The spin population of C5 in the heptatrienyl radical from energy bounds alone

The heptatrienyl radical, C₇H₉, is the planar all-trans zigzag CH₂–CH–CH–CH–CH–CH–CH₂, numbered 1 to 7 in that order. Its chain bonds lie in the yz plane at ±30° to +y, with the even atoms towards +z, and all its angles are 120°. Its bonds, and their symmetric copies, are C1–C2 = 1.36, C2–C3 = 1.43, C3–C4 = 1.40 and C–H = 1.09 Å. Ĥ is the Coulomb Hamiltonian of 7 π electrons (44 more are frozen) in 7 orbitals: π₁² π₂² π₃² π₄¹ of Hartree–Fock (ROHF) in cc-pVDZ, and the 3 virtual π combinations closest to the STO-3G space. Its rounded integrals define a finite-basis problem, not the continuum one. Energies are in mEh, with totals counted from E(ROHF) = −270.245 Eh. The spin-averaged Fock levels are π₁ −466 (25% on C4), π₂ −407 (25% each on C2 and C6), π₃ −324 (25% on C4), π₄ −96 (37% each on C3 and C5), π₅ 225 (26% on C4), π₆ 339 (25% each on C2 and C6) and π₇ 415 (24% on C4). Percentages are uncertified weights of orbitals on atoms and, below, of vectors in excitations i → a of the ROHF determinant (only the largest are listed).

ψ is the lowest of 392 ²A₂ states (in C₂v), and A is the spin population of C5, n↑ − n↓ on that atom for the largest S_z, averaged over its C₂v images. Operators are projected on these states. Atomic orbitals are the valence STO-3G functions, projected on the active orbitals and Löwdin-orthogonalized. Enclose ⟨A⟩ in ψ from the concavity of the lowest energy of Ĥ + λA, using a sharp floor under the second level and these trial states, found anew at each λ in fixed orbitals: configuration interaction truncated by excitation rank. Bounds are rounded outwards. Widths are taken from the printed bounds; other table entries, intermediate steps and diagnostics use unrounded values.

As exceptions, the worked example's bounds on ⟨A⟩, its δ, each λ* and ratios quoted in the text come from the printed numbers. The Ritz bound U is rounded up, and Temple's L down.

The ROHF value is 0.37. A's spectrum lies between A₋ = −1 and A₊ = 1. With ψ as a trial state, the lowest ²A₂ level of Ĥ + λ(A − 0.37) obeys E₀(λ) ≤ E₀(0) + λ(⟨A⟩ − 0.37). So ⟨A⟩ is enclosed by a Ritz bound U ≥ E₀(0) and Temple's L = E − σ²/(β − E) ≤ E₀(±λ), where E and σ are a trial state's mean energy and spread. β is the second level (at λ = 0, 41% π₂ → π₄) rounded down, and is proved by an untimed Cholesky factorization after lifting the lowest state. λ is in mEh.

CISDT (233 functions) has U = −86.3. At λ = 200, L = −103.01 − 59.998²/(14 + 103.01) ≈ −133.8, so ⟨A⟩ ≥ 0.37 + (−133.8 + 86.3)/200 ≈ 0.13. At λ = −500, L = −161.73 − 79.175²/(166 + 161.73) ≈ −180.9, so ⟨A⟩ ≤ 0.37 + (−86.3 + 180.9)/500 ≈ 0.56.
λ | E | σ | β | L | ⟨A⟩
−1000 | −269.4 | 92.9 | 64 | −295.4 | ≤ 0.58
−500 | −161.7 | 79.2 | 166 | −180.9 | ≤ 0.56
−200 | −108.2 | 70.6 | 152 | −127.4 | ≤ 0.58
−100 | −94.9 | 67.4 | 118 | −116.2 | ≤ 0.67
0 | −86.4 | 63.6 | 79 | −110.9 | –
50 | −85.1 | 61.6 | 60 | −111.4 | ≥ −0.14
100 | −86.9 | 59.9 | 42 | −114.8 | ≥ 0.08
200 | −103.0 | 60.0 | 14 | −133.8 | ≥ 0.13
500 | −234.0 | 82.9 | −36 | −268.7 | ≥ 0.00
1000 | −522.1 | 117 | −259 | −574.3 | ≥ −0.12

Summed over excited states, the uncertified curvature −E₀″(0) is χ = 2×0.240²/169 (41% π₂ → π₄) + 2×0.0807²/377 (9.7% π₂ π₃ → π₄ π₅) + 2×0.142²/428 (47% π₃ → π₅) + … ≈ 0.000872. If the uncertainty δ = U − L(0) = 24.6 and χ stayed constant, ±λ would give a width of 2δ/λ + χλ, which is least, 0.41, at λ* = √(49.2/0.000872) ≈ 240. Of the actual 0.43, rounding aside, about 55% comes from curvature, 40% from the errors of L and the rest from the error of U.

For each trial space, trying round λ in a range set by λ*, the excitation gap and A's spread, and with the width in units of 0.0524, the distance from ROHF's 0.3705 to the uncertified true 0.4229:
trial | dimension | ms each | δ | λ* | best λ tried | lower | upper | width
ROHF | 1 | <0.1 | 710 | 1300 | 100, −500 | A₋ | A₊ | 38
CIS | 13 | 0.2 | 460 | 1000 | ±1000 | −0.9 | 0.9 | 34
CISD | 85 | 0.5 | 53 | 350 | ±500 | −0.23 | 0.63 | 16
CISDT | 233 | 3 | 25 | 240 | 200, −500 | 0.13 | 0.56 | 8.2
CISDTQ | 353 | 7 | 1.8 | 64 | 50, −100 | 0.35 | 0.48 | 2.5
CISDTQ5 | 389 | 8 | 0.36 | 29 | ±20 | 0.395 | 0.450 | 1.0

From CISDT to CISDTQ5, δ shrinks 69-fold and the width 7.8-fold. The ROHF value, 0.3705, is first excluded by CISDTQ5, and that proves that correlation in this space raises ⟨A⟩ by 0.024 to 0.080. ⟨A⟩ is positive, as CISDT is the first to prove. Of the uncertified shift, 0.0524, changes of spin occupation (chiefly π₁ +0.015, π₂ +0.015, π₃ +0.026, π₄ −0.110 and π₅ +0.027) supply −0.0307. The other 0.0831 is off-diagonal, A_pq times the spin density matrix, with its largest terms from π₁–π₇ (2×0.199×0.113 ≈ 0.045), π₃–π₅ (2×0.0510×0.181 ≈ 0.018) and π₂–π₆ (2×0.0646×0.114 ≈ 0.015).

Varying C2–C3, with new orbitals, CISDTQ5 gives:
C2–C3 | ROHF value | β − U | δ | λ | lower | upper
1.30 Å | 0.287 | 180 | 0.22 | ±20 | 0.308 | 0.352
1.43 Å | 0.37 | 168 | 0.36 | ±20 | 0.395 | 0.450
1.60 Å | 0.434 | 170 | 0.52 | ±50 | 0.479 | 0.525
1.70 Å | 0.455 | 176 | 0.57 | ±50 | 0.509 | 0.550

So ⟨A⟩ rises at each step up to 1.60 Å.